24 free fermions in a polyomino of 16 squares

· · · · A · ·
· · · · B · ·
· · · C D E F
G H I J K L ·
· M N · · O ·
· · P · · · ·

A to P are unit squares. Spinless fermions fill the lowest 24 levels λₙ of the continuum −∇² in their union, which has hard walls. Bound each level and the total energy. Which particle numbers close a shell?

Bounds, including those on the gaps between levels, are rounded outwards (lower ones down, upper ones up). Gaps and percentages come from the printed bounds.

With area 16, the Li–Yau bound on the sum is 2π×24²/16 ≥ 226.1. Cutting the region into rectangles, and freeing each side that isn't entirely wall, lowers every level. A rectangle's levels are π² times the sum of (half-waves/length)² along x and y:

piece | size | hard on | levels/π²
AB | 1×2 | left, right, top | 1 + (1/4)² = 17/16; 1 + (3/4)² = 25/16; too high: 1 + (5/4)² = 41/16
CDJK | 2×2 | bottom | 0 + (1/4)² = 1/16; (1/2)² + (1/4)² = 5/16; 0 + (3/4)² = 9/16; (1/2)² + (3/4)² = 13/16; 1 + (1/4)² = 17/16; 0 + (5/4)² = 25/16; 1 + (3/4)² = 25/16; (1/2)² + (5/4)² = 29/16; too high: (3/2)² + (1/4)² = 37/16
EF | 2×1 | right, top | (1/4)² + (1/2)² = 5/16; (3/4)² + (1/2)² = 13/16; (5/4)² + (1/2)² = 29/16; too high: (1/4)² + (3/2)² = 37/16
GHI | 3×1 | left, top | (1/6)² + (1/2)² = 5/18; (1/2)² + (1/2)² = 1/2; (5/6)² + (1/2)² = 17/18; (7/6)² + (1/2)² = 29/18; too high: (1/6)² + (3/2)² = 41/18
LO | 1×2 | right, bottom | (1/2)² + (1/4)² = 5/16; (1/2)² + (3/4)² = 13/16; (1/2)² + (5/4)² = 29/16; too high: (3/2)² + (1/4)² = 37/16
MN | 2×1 | left, right | (1/2)² + 0 = 1/4; 1 + 0 = 1; (1/2)² + 1 = 5/4; too high: 1 + 1 = 2
P | 1×1 | left, right, bottom | 1 + (1/2)² = 5/4; too high: 1 + (3/2)² = 13/4

Hard partitions raise every level:

piece | size | levels/π²
AB | 1×2 | 1 + (1/2)² = 5/4; 1 + 1 = 2; 1 + (3/2)² = 13/4; too high: 2² + (1/2)² = 17/4
CDEJKL | 3×2 | (1/3)² + (1/2)² = 13/36; (2/3)² + (1/2)² = 25/36; (1/3)² + 1 = 10/9; 1 + (1/2)² = 5/4; (2/3)² + 1 = 13/9; 1 + 1 = 2; (4/3)² + (1/2)² = 73/36; (1/3)² + (3/2)² = 85/36; (2/3)² + (3/2)² = 97/36; (4/3)² + 1 = 25/9; (5/3)² + (1/2)² = 109/36; 1 + (3/2)² = 13/4; too high: (5/3)² + 1 = 34/9
F, G, O, P | 1×1 | 1 + 1 = 2; too high: 1 + 2² = 5
HIMN | 2×2 | (1/2)² + (1/2)² = 1/2; (1/2)² + 1 = 5/4; 1 + (1/2)² = 5/4; 1 + 1 = 2; (1/2)² + (3/2)² = 5/2; (3/2)² + (1/2)² = 5/2; 1 + (3/2)² = 13/4; (3/2)² + 1 = 13/4; too high: (1/2)² + 2² = 17/4

Crouzeix–Raviart levels μₙ on triangles of diameter at most h give 1/λₙ ≤ 1/μₙ + (0.1893h)² (Liu). This proves λ₂₉ ≥ 31.9, which lets the Lehmann–Goerisch method turn 28 piecewise polynomial Ritz functions into lower bounds. Level by level, there are four lower bounds and two upper ones:

n | ≥ cut | ≥ enclosing 7×6 box | ≥ Liu | ≥ Lehmann | ≤ Ritz | ≤ partitioned
1 | 0.61 | 0.47 | 3.06 | 3.0987 | 3.0988 | 3.57
2 | 2.46 | 1.07 | 4.25 | 4.3033 | 4.3034 | 4.94
3 | 2.74 | 1.29 | 5.98 | 6.0613 | 6.0614 | 6.86
4 | 3.08 | 1.90 | 8.31 | 8.4550 | 8.4551 | 10.97
5 | 3.08 | 2.08 | 9.23 | 9.3866 | 9.3867 | 12.34
6 | 3.08 | 2.66 | 9.63 | 9.7874 | 9.7876 | 12.34
7 | 4.93 | 2.90 | 10.66 | 10.8319 | 10.8320 | 12.34
8 | 5.55 | 3.27 | 11.31 | 11.4714 | 11.4716 | 12.34
9 | 8.01 | 3.49 | 12.09 | 12.2395 | 12.2396 | 14.26
10 | 8.01 | 4.28 | 13.09 | 13.2762 | 13.2763 | 19.74
11 | 8.01 | 4.31 | 13.93 | 14.1587 | 14.1588 | 19.74
12 | 9.32 | 4.58 | 14.60 | 14.8202 | 14.8203 | 19.74
13 | 9.86 | 5.19 | 15.67 | 15.9209 | 15.9210 | 19.74
14 | 10.48 | 5.30 | 16.30 | 16.5774 | 16.5775 | 19.74
15 | 10.48 | 5.69 | 17.13 | 17.4484 | 17.4485 | 19.74
16 | 12.33 | 6.13 | 19.28 | 19.6636 | 19.6638 | 19.74
17 | 12.33 | 6.19 | 19.35 | 19.7392 | 19.7393 | 20.02
18 | 15.42 | 7.05 | 20.87 | 21.3424 | 21.3428 | 23.31
19 | 15.42 | 7.50 | 21.12 | 21.5741 | 21.5746 | 24.68
20 | 15.42 | 7.52 | 22.61 | 23.1479 | 23.1493 | 24.68
21 | 15.90 | 7.60 | 23.45 | 24.0576 | 24.0584 | 26.60
22 | 17.88 | 7.65 | 24.16 | 24.7564 | 24.7577 | 27.42
23 | 17.88 | 8.34 | 25.83 | 26.4715 | 26.4743 | 29.89
24 | 17.88 | 8.66 | 26.69 | 27.3587 | 27.3610 | 32.08

Below, bracketing sums the cut and partitioned columns, and the finer Liu row and the last row sum theirs. The other rows are separate runs. Rows with a polynomial degree use Lehmann–Goerisch and Ritz, on meshes that are plain or graded towards the re-entrant corners. Liu's totals are compared with the last upper bound.

method | size | total ≥ | total ≤ | gap/upper | time
bracketing | 7 and 7 pieces | 230 | 437 | 47% | –
Liu, h = 0.50 | 356 edges | 290.8 | – | 23% | 60 ms
Liu, h = 0.13 | 6032 edges | 368.6 | – | 2.0% | 0.9 s
degree 2 | 101 functions | no bound, as Ritz value 28 is 37.67 | 423.1 | – | 9 ms
degree 3 | 247 functions | 348 | 380 | 8.4% | 40 ms
degree 3, graded | 1063 functions | 370.0 | 377.1 | 1.9% | 0.1 s
degree 5, graded | 5371 functions | 375.948 | 375.960 | 0.0032% | 0.8 s

With λ₂₅ ≥ 27.7277, the lower bounds' mean spacing is 1.03. The widest proved gaps follow three particles (at least 2.39, or 2.3 spacings), 15 particles (at least 2.21, or 2.1 spacings) and two particles (at least 1.75, or 1.7 spacings). Even the narrowest, after 16 particles, is at least 0.075, so all 24 levels are simple.